Cluster expansion of a lattice gas on the double hcp lattice: how to share the energy among clusters

The infinite double hcp lattice has sites (0,0,0), (0,0,2) of type A and (0,1,−1), (1,0,1) of type B, repeated with periods (1,1,0), (−1,2,0) and (0,0,4), with metric R² = x² + xy + y² + 2z². Each site has an occupation n = 0 or 1, and H = Σ V nᵢnⱼ + Σ W nᵢnⱼnₖ − Σ μ nᵢ, counting each pair once, with couplings labelled by symmetry class. W₁ acts on every image of the equilateral triangle (0,0,0), (0,−1,1), (1,0,1) (3 per site). W₂ acts on every image of the equilateral triangle (0,0,0), (1,1,0), (1,0,1) (3 per site).

class | R² | example | pairs per site
1 | 3 | (0,0,0) to (1,0,1), A–B | 3
1′ | 3 | (0,0,0) to (1,1,0), A–A | 3/2
1″ | 3 | (1,0,1) to (0,2,1), B–B | 3/2

Bound the ground-state energy per site, E₀, for (V₁, V₁′, V₁″, W₁, W₂, μ) = (3, 2, 3, 1, −2, 3), (8, 2, 2, 4, 4, 13) and (5, 3, 3, 1, 2, 37).

With spatial averages θ = ⟨n⟩, P = ⟨nᵢnⱼ⟩ and T = ⟨nᵢnⱼnₖ⟩, the energy per site is E = 3V₁P₁ + (3/2)V₁′P₁′ + (3/2)V₁″P₁″ + 3W₁T₁ + 3W₂T₂ − (1/2)μθ_A − (1/2)μθ_B. If a cluster's energy ε averages to E over its symmetry images, then E₀ ≥ min ε. Equal shares divide each coefficient by the number of such terms in the cluster. Optimized shares, from a linear program, move weight between terms that are congruent under the lattice's symmetries. Consistent marginals also allow differences of congruent products that are not in H, which average to zero too. Every bound is checked exactly on all states. The clusters need not be nested, and a site's letter also stands for its value.

sites | cluster | terms in θ_A, θ_B, P₁, P₁′, P₁″, T₁, T₂ | states up to symmetry
6 | a (0,0,0), b (1,1,0), c (−1,2,0), d (1,0,1), e (−1,1,1), f (0,2,1) | 3, 3, 6, 3, 3, 3, 3 | 20
7 | a (0,1,−1), b (0,0,0), c (1,1,0), d (−1,2,0), e (1,0,1), f (−1,1,1), g (0,2,1) | 3, 4, 9, 3, 3, 3, 6 | 40
9 | a (0,0,0), b (1,1,0), c (−1,2,0), d (1,0,1), e (−1,1,1), f (0,2,1), g (0,0,2), k (1,1,2), l (−1,2,2) | 6, 3, 12, 6, 3, 6, 6 | 74
11 | a (0,1,−1), b (0,0,0), c (1,1,0), d (−1,2,0), e (1,0,1), f (−1,1,1), g (0,2,1), k (0,0,2), l (1,1,2), m (−1,2,2), o (0,1,3) | 6, 5, 18, 6, 3, 6, 12 | 268
13 | a (2,−1,0), b (0,0,0), c (1,1,0), d (2,−2,1), e (0,−1,1), f (3,−1,1), g (1,0,1), k (−1,1,1), l (2,1,1), m (0,2,1), o (2,−1,2), p (0,0,2), r (1,1,2) | 6, 7, 18, 6, 12, 18, 6 | 872

The 7-site cluster can be checked by hand. The table below lists its states up to symmetry, with their sums of the terms in θ_A, θ_B, P₁, P₁′, P₁″, T₁, T₂, and their energies.
For (3, 2, 3, 1, −2, 3), equal shares for (θ_A, θ_B, P₁, P₁′, P₁″, T₁, T₂) are (−1/2, −3/8, 1, 1, 3/2, 1, −1), which gives ε₁ ≥ −7/8. Adding (1/24)(e + f + g) − (1/8)a, which averages to 0, gives ε₁′ ≥ −5/6.
For (8, 2, 2, 4, 4, 13), equal shares are (−13/6, −13/8, 8/3, 1, 1, 4, 2), which gives ε₂ ≥ −31/8. Adding −(1/24)(e + f + g) + (1/8)a, which averages to 0, gives ε₂′ ≥ −23/6.
For (5, 3, 3, 1, 2, 37), equal shares are (−37/6, −37/8, 5/3, 3/2, 3/2, 1, 1), which gives ε₃ ≥ −373/24. Adding (1/72)(e + f + g) − (1/24)a − (1/3)(bce + bdf + cdg) + (1/3)(abc + abd + acd), which averages to 0, gives ε₃′ ≥ −137/9.

abcdefg | sums of its terms | 8ε₁ | 6ε₁′ | 24ε₂ | 6ε₂′ | 24ε₃ | 18ε₃′
0000000 | 0, 0, 0, 0, 0, 0, 0 | 0 | 0 | 0 | 0 | 0 | 0
0000001 | 0, 1, 0, 0, 0, 0, 0 | −3 | −2 | −39 | −10 | −111 | −83
0000011 | 0, 2, 0, 0, 1, 0, 0 | 6 | 5 | −54 | −14 | −186 | −139
0000111 | 0, 3, 0, 0, 3, 0, 0 | 27 | 21 | −45 | −12 | −225 | −168
0001000 | 1, 0, 0, 0, 0, 0, 0 | −4 | −3 | −52 | −13 | −148 | −111
0001001 | 1, 1, 1, 0, 0, 0, 0 | 1 | 1 | −27 | −7 | −219 | −164
0001011 | 1, 2, 2, 0, 1, 1, 0 | 26 | 20 | 118 | 29 | −230 | −172
0001100 | 1, 1, 0, 0, 0, 0, 0 | −7 | −5 | −91 | −23 | −259 | −194
0001101 | 1, 2, 1, 0, 1, 0, 0 | 10 | 8 | −42 | −11 | −294 | −220
0001111 | 1, 3, 2, 0, 3, 1, 0 | 47 | 36 | 127 | 31 | −269 | −201
0011000 | 2, 0, 0, 1, 0, 0, 0 | 0 | 0 | −80 | −20 | −260 | −195
0011001 | 2, 1, 2, 1, 0, 0, 1 | 5 | 4 | 57 | 14 | −267 | −206
0011010 | 2, 1, 1, 1, 0, 0, 0 | 5 | 4 | −55 | −14 | −331 | −248
0011011 | 2, 2, 3, 1, 1, 1, 1 | 30 | 23 | 202 | 50 | −278 | −214
0011110 | 2, 2, 2, 1, 1, 0, 0 | 22 | 17 | −6 | −2 | −366 | −274
0011111 | 2, 3, 4, 1, 3, 2, 1 | 67 | 51 | 371 | 92 | −253 | −195
0111000 | 3, 0, 0, 3, 0, 0, 0 | 12 | 9 | −84 | −21 | −336 | −252
0111001 | 3, 1, 2, 3, 0, 0, 1 | 17 | 13 | 53 | 13 | −343 | −263
0111011 | 3, 2, 4, 3, 1, 1, 2 | 42 | 32 | 310 | 77 | −290 | −229
0111111 | 3, 3, 6, 3, 3, 3, 3 | 87 | 66 | 687 | 171 | −177 | −150
1000000 | 0, 1, 0, 0, 0, 0, 0 | −3 | −3 | −39 | −9 | −111 | −84
1000001 | 0, 2, 0, 0, 0, 0, 0 | −6 | −5 | −78 | −19 | −222 | −167
1000011 | 0, 3, 0, 0, 1, 0, 0 | 3 | 2 | −93 | −23 | −297 | −223
1000111 | 0, 4, 0, 0, 3, 0, 0 | 24 | 18 | −84 | −21 | −336 | −252
1001000 | 1, 1, 1, 0, 0, 0, 0 | 1 | 0 | −27 | −6 | −219 | −165
1001001 | 1, 2, 2, 0, 0, 0, 0 | 6 | 4 | −2 | 0 | −290 | −218
1001011 | 1, 3, 3, 0, 1, 1, 0 | 31 | 23 | 143 | 36 | −301 | −226
1001100 | 1, 2, 1, 0, 0, 0, 0 | −2 | −2 | −66 | −16 | −330 | −248
1001101 | 1, 3, 2, 0, 1, 0, 0 | 15 | 11 | −17 | −4 | −365 | −274
1001111 | 1, 4, 3, 0, 3, 1, 0 | 52 | 39 | 152 | 38 | −340 | −255
1011000 | 2, 1, 2, 1, 0, 0, 1 | 5 | 3 | 57 | 15 | −267 | −195
1011001 | 2, 2, 4, 1, 0, 0, 2 | 10 | 7 | 194 | 49 | −274 | −206
1011010 | 2, 2, 3, 1, 0, 0, 1 | 10 | 7 | 82 | 21 | −338 | −248
1011011 | 2, 3, 5, 1, 1, 1, 2 | 35 | 26 | 339 | 85 | −285 | −214
1011110 | 2, 3, 4, 1, 1, 0, 1 | 27 | 20 | 131 | 33 | −373 | −274
1011111 | 2, 4, 6, 1, 3, 2, 2 | 72 | 54 | 508 | 127 | −260 | −195
1111000 | 3, 1, 3, 3, 0, 0, 3 | 9 | 6 | 213 | 54 | −255 | −174
1111001 | 3, 2, 5, 3, 0, 0, 4 | 14 | 10 | 350 | 88 | −262 | −185
1111011 | 3, 3, 7, 3, 1, 1, 5 | 39 | 29 | 607 | 152 | −209 | −151
1111111 | 3, 4, 9, 3, 3, 3, 6 | 84 | 63 | 984 | 246 | −96 | −72

For (3, 2, 3, 1, −2, 3), take particles only at (0,0,0), (0,2,1), (0,0,2), (2,0,3), with periods (2,2,0), (−2,4,0), (0,0,4) (16-site cell, space group P6₃/mmc). Its moments (θ_A, θ_B, P₁, P₁′, P₁″, T₁, T₂) are (1/4, 1/4, 0, 0, 0, 0, 0), so E₀ ≤ −3/4. The table gives a lowest state of each cluster under equal shares, and its lower bounds. Gaps, in brackets, are relative to the ordering energy (a uniformly random configuration’s energy minus this one’s), 9/4 + 3/4 = 3. Consistent marginals gain nothing over optimized shares on these clusters. An entry “same” repeats the bound to its left.

sites | lowest state | equal | optimized
6 | 001100 | −1 (8.3%) | same
7 | 0001100 | −7/8 (4.2%) | −5/6 (2.8%)
9 | 001100001 | −1 (8.3%) | same
11 | 10000010001 | −9/10 (5.0%) | −5/6 (2.8%)
13 | 1110001000111 | −12/7 (32%) | −3/4

So E₀ = −3/4. On 7 sites equal shares pick 0001100, which, averaged over the cluster's symmetries, gives ⟨a⟩ = 0 but ⟨e⟩ = 1/3, although these are congruent.

For (8, 2, 2, 4, 4, 13), take particles only where 4x − y ≡ 0, 2, 7, 8, 10, 11, 13, 14, 19 mod 21 (28-site cell, space group P6₃/m). Its moments are (1/7, 4/7, 0, 0, 2/7, 0, 0), so E₀ ≤ −53/14. Gaps, in brackets, are relative to the ordering energy, 4 + 53/14 = 109/14. Consistent marginals gain nothing over optimized shares on these clusters.

sites | lowest state | equal | optimized
6 | 001100 | −13/3 (7.0%) | same
7 | 1000011 | −31/8 (1.1%) | −23/6 (0.61%)
9 | 001100001 | −13/3 (7.0%) | same
11 | 10000110001 | −21/5 (5.3%) | −23/6 (0.61%)
13 | 0011110100001 | −431/84 (17%) | −47/12 (1.7%)

So −23/6 ≤ E₀ ≤ −53/14.

For (5, 3, 3, 1, 2, 37), take vacancies only where 4x − y ≡ 0, 1, 2, 7, 9, 12, 15, 17, 22, 23 mod 24 (32-site cell, space group Cmcm). Its moments are (1/2, 5/8, 5/24, 5/24, 3/8, 1/24, 0), so E₀ ≤ −239/16. Gaps, in brackets, are relative to the ordering energy, −91/8 + 239/16 = 57/16.

sites | lowest state | equal | optimized | marginals
6 | 011110 | −50/3 (49%) | same | same
7 | 1011110 | −373/24 (17%) | −137/9 (8.0%) | same
9 | 011110011 | −50/3 (49%) | same | same
11 | 10111100111 | −247/15 (43%) | −137/9 (8.0%) | same
13 | 0111010101011 | −485/28 (67%) | −185/12 (13%) | −123/8 (12%)

So −137/9 ≤ E₀ ≤ −239/16. On 7 sites equal shares pick 1011110, which gives ⟨abc⟩ = 1/3 but ⟨bce⟩ = 0. On 13 sites optimized shares still allow 0011101000001 (1/12), 0011111100001 (1/2), 0111110010011 (1/12) and 1110010101111 (1/3), which give ⟨aeg⟩ = 1/6 but ⟨ade⟩ = 5/36.

The linear programs for the two largest clusters took 0.1 s on 11 sites and 0.3 s on 13 sites.